Sturmian bounds for Li₂H₃⁸⁺ as a piece of the body-centred cubic lattice

Nuclei 1–5, of charges 3, 1, 3, 1, 1, are fixed at (0,2,1), (1,1,0), (2,0,1), (2,2,1) and (3,3,2), in units of 1/√3. An electron in ℝ³, at distances r₁, …, r₅ from them, has H = −½Δ − 3/r₁ − 1/r₂ − 3/r₃ − 1/r₄ − 1/r₅ in atomic units. We enclose its ground energy E.

Bounds are rounded outwards (lower ones down, upper ones up), and the ratios Mv/v up for E's lower bound and down for its upper one. Gaps and percentages of −E come from the printed bounds.

The point group Cs makes the sites within {1,3} equivalent. The table gives the distances Rᵢⱼ, the potential of the other charges Zⱼ, and ⟨H⟩ (rounded up) in each nucleus's own 1s orbital. Distances, overlaps and matrices are shown rounded, but used unrounded.
site | to 1 | to 2 | to 3 | to 4 | to 5 | Σ Zⱼ/Rᵢⱼ | 1s energy
1 | 0 | 1 | 1.63 | 1.15 | 1.91 | 4.23 | −8.71
2 | 1 | 0 | 1 | 1 | 2 | 7.50 | −6.07
4 | 1.15 | 1 | 1.15 | 0 | 1 | 7.20 | −6.04
5 | 1.91 | 2 | 1.91 | 1 | 0 | 4.63 | −4.63
Site 1 gives E ≤ −8.71, and merging all 9 units of charge gives E ≥ −40.5.

In the inner product of −½Δ + k²/2, k/rᵢ = Σₙ Pᵢₙ/n, where Pᵢₙ projects on the n² Sturmians of shell n about site i (hydrogen orbitals, all with exponent k). So H ≥ −k²/2 exactly when K = Σ ZᵢPᵢₙ/n is at most k (Birman–Schwinger). Past shell N, replacing 1/n by 1/(N+1) raises K and gives a lower bound on E, while replacing it by 0 gives an upper bound. As Σₙ Pᵢₙ = 1, either leaves a finite matrix.

For N = 1, K ≤ 4.5 + ½Σ ZᵢPᵢ₁, and that sum's nonzero eigenvalues are those of Mᵢⱼ = S(Rᵢⱼ)Zⱼ, with the overlap S(R) = (1+kR)e^(−kR). For a positive v, the top one lies between the least and greatest (Mv)ᵢ/vᵢ (Collatz–Wielandt). At k = 6.1, S(1) = 0.016, S(1.15) = 0.0070, S(1.63) = 0.00052 and the rest are under 0.0005. Here are M, with its columns summed over equivalent sites, and a v:
M | 1,3 | 2 | 4 | 5 | v | Mv/v
1 | 3.002 | 0.016 | 0.007 | <0.001 | 1 | 3.025
2 | 0.096 | 1 | 0.016 | <0.001 | 1 | 1.112
4 | 0.042 | 0.016 | 1 | 0.016 | 1 | 1.074
5 | 0.001 | <0.001 | 0.016 | 1 | 1 | 1.017
So K ≤ 4.5 + 3.025/2 ≤ 6.1, and E ≥ −18.605.
For the upper bound, K ≥ Σ ZᵢPᵢ₁. At k = 3.2, S(1) = 0.171, S(1.15) = 0.117, S(1.63) = 0.033, S(1.91) = 0.016 and S(2) = 0.012. Here are M, with its columns summed over equivalent sites, and a v:
M | 1,3 | 2 | 4 | 5 | v | Mv/v
1 | 3.100 | 0.171 | 0.117 | 0.016 | 7 | 3.207
2 | 1.027 | 1 | 0.171 | 0.012 | 3 | 3.510
4 | 0.700 | 0.171 | 1 | 0.171 | 2 | 3.706
5 | 0.093 | 0.012 | 0.171 | 1 | 0 | –
So K reaches 3.207 ≥ 3.2, and E ≤ −5.12.

More shells, with k tuned, give these bounds in interval arithmetic. Only functions invariant under Cs are needed, as the ground state is positive.
N | functions | tail 9/(N+1) | lower | upper | gap/(−E) | time
1 | 4 | 9/2 | −18.1 | −5.1 | 141% | 50 ms
2 | 17 | 3 | −12.7 | −6.4 | 68% | 40 ms
3 | 44 | 9/4 | −10.6 | −7.7 | 31% | 50 ms
4 | 90 | 9/5 | −9.83 | −8.50 | 14% | 40 ms
6 | 259 | 9/7 | −9.43 | −9.01 | 4.6% | 0.1 s
8 | 564 | 1 | −9.34 | −9.13 | 2.3% | 0.4 s
12 | 1742 | 9/13 | −9.280 | −9.209 | 0.77% | 4.5 s
From N = 8 to 12 the gap falls like N^−2.7. The upper bound passes site 1's −8.71 by N = 6. An uncertified Ritz calculation in 269 Gaussians gives −9.252.

A cut only misprices the weight beyond it. Here, uncertified, are the N = 12 trial state's weights ⟨Pᵢₙ⟩ in percent, the Gaussians' ⟨1/rᵢ⟩ = −∂E/∂Zᵢ, and the same derivative of the N = 2 lower bound.
site | n=1 | 2 | 3 | 4 | 5 | 6 | 7 | n>7 | ⟨1/rᵢ⟩ | at N=2
1 | 37.3 | 14.1 | 12.9 | 13.4 | 9.0 | 4.0 | 2.4 | 6.9 | 1.66 | 3.25
2 | 11.8 | 30.3 | 29.8 | 13.8 | 5.1 | 2.5 | 1.5 | 5.2 | 1.24 | 1.69
4 | 6.6 | 22.3 | 32.8 | 18.0 | 7.5 | 4.0 | 2.1 | 6.7 | 1.06 | 1.65
5 | 0.1 | 1.1 | 6.7 | 20.3 | 29.0 | 16.9 | 5.5 | 20.4 | 0.563 | 1.62
So ⟨−½Δ⟩ ≈ −9.252 + 6×1.66 + 1.24 + 1.06 + 0.563 ≈ 3.6. Cutting only some sites from 8 shells to 2 drops the lower bound from −9.332 to −10.74 for {1,3} (15% of −E), −9.815 for {5} (5.2%), −9.543 for {4} (2.3%) and −9.494 for {2} (1.8%).

Changing the charge of {2}, at N = 8:
charge | E
0.25 | [−8.46, −8.23]
0.5 | [−8.74, −8.52]
0.75 | [−9.04, −8.82]
1 | [−9.34, −9.13]
1.25 | [−9.65, −9.45]
1.5 | [−9.98, −9.78]
E is concave in it, with slope −⟨1/r₂⟩. So the chords from 1 to 0.25 and 1.5 prove 0.89 ≤ ⟨1/r₂⟩ ≤ 1.70.